Lower bounds from smaller clusters, for charges (−1, −1, −1, +3) of masses (3, 3, 3, 1)

Four point charges move in continuous three-dimensional space, with H = Σ pᵢ²/2mᵢ + Σᵢ<ⱼ qᵢqⱼ/rᵢⱼ and ħ = 1. Particles 1 to 4 have charges −1, −1, −1, +3 and masses 3, 3, 3, 1. E is the bottom of the spectrum, at zero total momentum. No exclusion principle is imposed, as if identical particles were bosons or all had different internal states. Labels such as 14 name groups of particles. Bound E by splitting H.

Bounds are rounded outwards (lower ones down, upper ones up). Gaps, and percentages of them, come from the printed numbers.

If H is split into pieces, E is at least the sum of their ground energies. An attraction −g/r with kinetic energy νk²/2, where the momentum k is conjugate to the separation, has the ground energy −g²/(2ν). An isolated pair has ν = 1/mᵢ + 1/mⱼ:
attracting pairs | g | ν | energy alone
14, 24, 34 | 3 | 4/3 | −3.375

Drop the repulsions (12, 13, 23) and divide each particle's kinetic energy equally among its attractions. Rounded down, the pairs get ν₁₄ = ν₂₄ = ν₃₄ = 2/3, so E ≥ −½[3 × 9/(2/3)] = −20.250. Tuning the shares was found to gain under 1%.

At zero total momentum p₁ can be eliminated, and any combination Σcₙpₙ with cⱼ − cᵢ = 1 (and c₁ = 0) is conjugate to the separation of i and j. A semidefinite program picks
k₁₄ = 0.58p₂ + 0.58p₃ + p₄, ν₁₄ = 0.984
k₂₄ = −0.58p₂ + 0.42p₄, ν₂₄ = 0.984
k₃₄ = −0.58p₃ + 0.42p₄, ν₃₄ = 0.984
To three decimals, Σνk² is 0.662p₂² + 0.662p₃² + 1.331p₄² + 0.662p₂·p₃ + 0.662p₂·p₄ + 0.662p₃·p₄, and twice the kinetic energy is 0.667p₂² + 0.667p₃² + 1.333p₄² + 0.667p₂·p₃ + 0.667p₂·p₄ + 0.667p₃·p₄. Unrounded, the latter minus the former is positive semidefinite. So E ≥ −½[3 × 9/0.984] ≥ −13.720.

A triple can also keep part of a repulsion. Each takes a positive part of the kinetic form, which fixes its three ν (rounded here, with their shares of the isolated values; the rest of each is spent in triples that lack that pair). Its energy is at least inf (hφ)/φ for its Hamiltonian h and any φ > 0 (Barta). Here log φ is a polynomial of 255 terms in compactified distances, and Bernstein expansions verify the infimum. With optimized shares:
124 (and likewise 134, 234): potential −1.5/r₁₄ − 1.5/r₂₄ + 1/r₁₂, with ν₁₄ = 0.6145 (46%), ν₂₄ = 0.6145 (46%), ν₁₂ = 0.1997 (30%). Its pair 14 alone would have −1.831, and the triple is above −2.5491.
So E ≥ −3 × 2.5491 ≥ −7.648.

From above, 200 correlated Gaussians give E ≤ −7.325, in ball arithmetic. Relative to that energy:
pieces | E ≥ | gap | seconds
pairs, equal shares | −20.250 | 176% | –
pairs, mixed momenta | −13.720 | 87% | 0.02
triples | −7.648 | 4.4% | 29
Thus −7.648 ≤ E ≤ −7.325, from the row for triples. Triples close 95% of the gap that pairs leave.

The rest is uncertified. The triples' own trial energies add up to −7.621, so up to about 8.4% of their gap comes from bounding them, and the rest from the splitting. With the repulsions dropped, the best triples would give about −13.3. In the Gaussian state the repulsion is 4.32 (12, 13, 23), or 68% of the pairs' gap of 6.395.

The relaxations' optimal ⟨1/r⟩, beside the Gaussian state's:
pairs | coupling | pairs' optimum | triples' optimum | Gaussians
12, 13, 23 | +1 | dropped | 1.4 | 1.44
14, 24, 34 | −3 | 3.05 | 2.1 | 2.11